Building a superpotential for a spiked oscillator, one function at a time

In the continuum in three dimensions, H = −∇² + V(r) (ħ = 1, mass ½), with V(r) = r² + 10/r^(5/2). Bound the lowest level E with ℓ = 3 and with ℓ = 6 by factorizing H. Errors are relative to the kinetic energy.

Bounds are rounded outwards (lower ones down, upper ones up). Errors come from the printed numbers, unless stated otherwise.

For ℓ = 3 and any φ(r), let A = d/dr − 4/r + φ. On reduced radial functions H = A†A + L, where L = V + φ′ + 8φ/r − φ², so E ≥ inf L (Barta), as A†A ≥ 0. If the solution of Au = 0 has a finite norm and energy, it gives the upper bound ⟨L⟩. Maximizing inf L is a convex problem. Of 34 candidate terms, each step adds the one that does best and can be rounded and proved in interval arithmetic, with near ties going to the shorter formula. A few of the others, picked by rank, are compared with it, using unrounded and uncertified optima. The tables give each step's bounds, L at a few radii, and the time to round and prove the lower bound. Errors are measured from the middle of the node count's interval.

1. Alone, r leaves an error of 12%. Using r/√(100 + r²) instead would make it 1.1 times as large, and using r/(100 + r²) instead would make it 1.2 times as large. With φ = 0.84r, L = 10/r^(5/2) + 7.56 + 0.2944r² ≥ 10.36, tightest at r ≈ 2.3. Here u = r⁴ exp(−0.42r²).
2. Adding 1/r^(5/4) removes 99% of the error. That gain would be 96% as large with e^(−r), 63% with 1/√r and 19% with √r. With φ = 0.9958r − 1.301/r^(5/4), L = 8.307399/r^(5/2) − 8.78175/r^(9/4) + 2.5910716/r^(1/4) + 8.9622 + 0.00838236r² ≥ 10.7968, tightest at r ≈ 1.9. Here u = r⁴ exp(−5.204/r^(1/4) − 0.4979r²).
3. Adding r e^(−r) removes 69% of the error. That gain would be 96% as large with r/(0.25 + r²), 76% with 1/√r and 62% with √r. With φ = 0.9964r − 1.36/r^(5/4) + 0.0796r e^(−r), L = 8.1504/r^(5/2) − 9.18/r^(9/4) + 2.710208/r^(1/4) + 8.9676 + 0.00718704r² + 0.216512e^(−r)/r^(1/4) + 0.7164e^(−r) − 0.0796r e^(−r) − 0.15862688r²e^(−r) − 0.00633616r²e^(−2r) ≥ 10.7994, tightest at r ≈ 1.6 and 2.6.
4. Adding r e^(−2r) removes 62% of the error. That gain would be 77% as large with e^(−r). With φ = 0.9985r − 1.415/r^(5/4) + 0.124r e^(−r) + 0.179r e^(−2r), φ′ = 0.9985 + 1.76875/r^(9/4) + 0.124(1 − r)e^(−r) + 0.179(1 − 2r)e^(−2r) and L ≥ 10.80013, tightest at r ≈ 1.6 and 2.5.
5. Adding r/(0.25 + r²) removes 86% of the error. That gain would be 96% as large with 1/(0.5 + r). With φ = 0.997r − 1.5/r^(5/4) + 0.0865r e^(−r) + 0.2819r e^(−2r) + 0.095392r/(0.25 + r²), φ′ = 0.997 + 1.875/r^(9/4) + 0.0865(1 − r)e^(−r) + 0.2819(1 − 2r)e^(−2r) − 0.381568(1 + 2r)(2r − 1)/(1 + 4r²)² and L ≥ 10.800522, tightest at r ≈ 1.4, 2.1 and 2.9.

A validated node count gives 10.80058655 < E < 10.80058656, with a kinetic energy near 3.68.
step | lower | error | upper | error | L(1) | L(1.8) | L(2.3) | L(2.8) | L(4) | time
1 | 10.36 | 12% | 10.900 | 2.7% | 17.85 | 10.81 | 10.36 | 10.63 | 12.58 | 7 ms
2 | 10.7968 | 0.10% | 10.800619 | 0.00088% | 11.087 | 10.7974 | 10.7980 | 10.7983 | 10.8000 | 30 ms
3 | 10.7994 | 0.032% | 10.8005915 | 0.00013% | 10.910 | 10.7997 | 10.7998 | 10.7996 | 10.8116 | 60 ms
4 | 10.80013 | 0.012% | 10.8005879 | 0.000037% | 10.8496 | 10.80028 | 10.80020 | 10.80031 | 10.80190 | 0.1 s
5 | 10.800522 | 0.0018% | 10.800586643 | 2.4×10⁻⁶% | 10.80711 | 10.800551 | 10.800533 | 10.800527 | 10.80208 | 0.2 s

Refitting without one term multiplies the final unrounded error by 2800 (r), 170 (1/r^(5/4)), 4.7 (r e^(−r)), 18 (r e^(−2r)) and 6.9 (r/(0.25 + r²)). At step 5 the dual optimum (uncertified), the lowest-energy distribution that these terms can't rule out, puts probabilities 0.06, 0.61 and 0.33 at r ≈ 1.31, 2.07 and 2.96. Its ⟨r⟩ ≈ 2.32 and ⟨V⟩ ≈ 7.12 compare with the true 2.31 and 7.12.

For ℓ = 6, L = V + φ′ + 14φ/r − φ².

1. Alone, r leaves an error of 2.3%. Using r/√(100 + r²) instead would make it 1.4 times as large, and using r/(100 + r²) instead would make it 1.9 times as large. With φ = 0.94r, L = 10/r^(5/2) + 14.1 + 0.1164r² ≥ 15.77, tightest at r ≈ 2.8. Here u = r⁷ exp(−0.47r²).
2. Adding 1/r^(5/4) removes 99% of the error. That gain would be 92% as large with e^(−0.5r). With φ = 0.9989r − 0.727/r^(5/4), L = 9.471471/r^(5/2) − 9.26925/r^(9/4) + 1.4524006/r^(1/4) + 14.9835 + 0.00219879r² ≥ 15.9312, tightest at r ≈ 2.6 and 4.9. Here u = r⁷ exp(−2.908/r^(1/4) − 0.49945r²).
3. Adding e^(−2r) removes 92% of the error. That gain would be 91% as large with r/(0.25 + r²). With φ = 0.99854r − 0.7212/r^(5/4) − 0.354e^(−2r), L = 9.47987056/r^(5/2) − 9.1953/r^(9/4) + 1.440294096/r^(1/4) + 14.9781 + 0.0029178684r² − 0.5106096e^(−2r)/r^(5/4) − 4.956e^(−2r)/r + 0.708e^(−2r) + 0.70696632r e^(−2r) − 0.125316e^(−4r) ≥ 15.93313, tightest at r ≈ 2.1 and 3.2.

A validated node count gives 15.93329187 < E < 15.93329188, with a kinetic energy near 6.97.
step | lower | error | upper | error | L(2) | L(2.3) | L(2.8) | L(3.3) | L(4) | time
1 | 15.77 | 2.3% | 15.9431 | 0.14% | 16.33 | 15.96 | 15.77 | 15.87 | 16.27 | 5 ms
2 | 15.9312 | 0.030% | 15.9332984 | 0.000094% | 15.9393 | 15.9323 | 15.9315 | 15.9323 | 15.9320 | 20 ms
3 | 15.93313 | 0.0023% | 15.93329199 | 1.6×10⁻⁶% | 15.93316 | 15.93321 | 15.93320 | 15.93315 | 15.93384 | 60 ms

At step 3 the dual optimum (uncertified), the lowest-energy distribution that these terms can't rule out, puts probabilities 0.318 and 0.682 at r ≈ 2.11 and 3.12. Its ⟨r⟩ ≈ 2.80 and ⟨V⟩ ≈ 8.94 compare with the true 2.80 and 8.96.

These factorizations alone put the excitation energy between 5.13254 and 5.13277.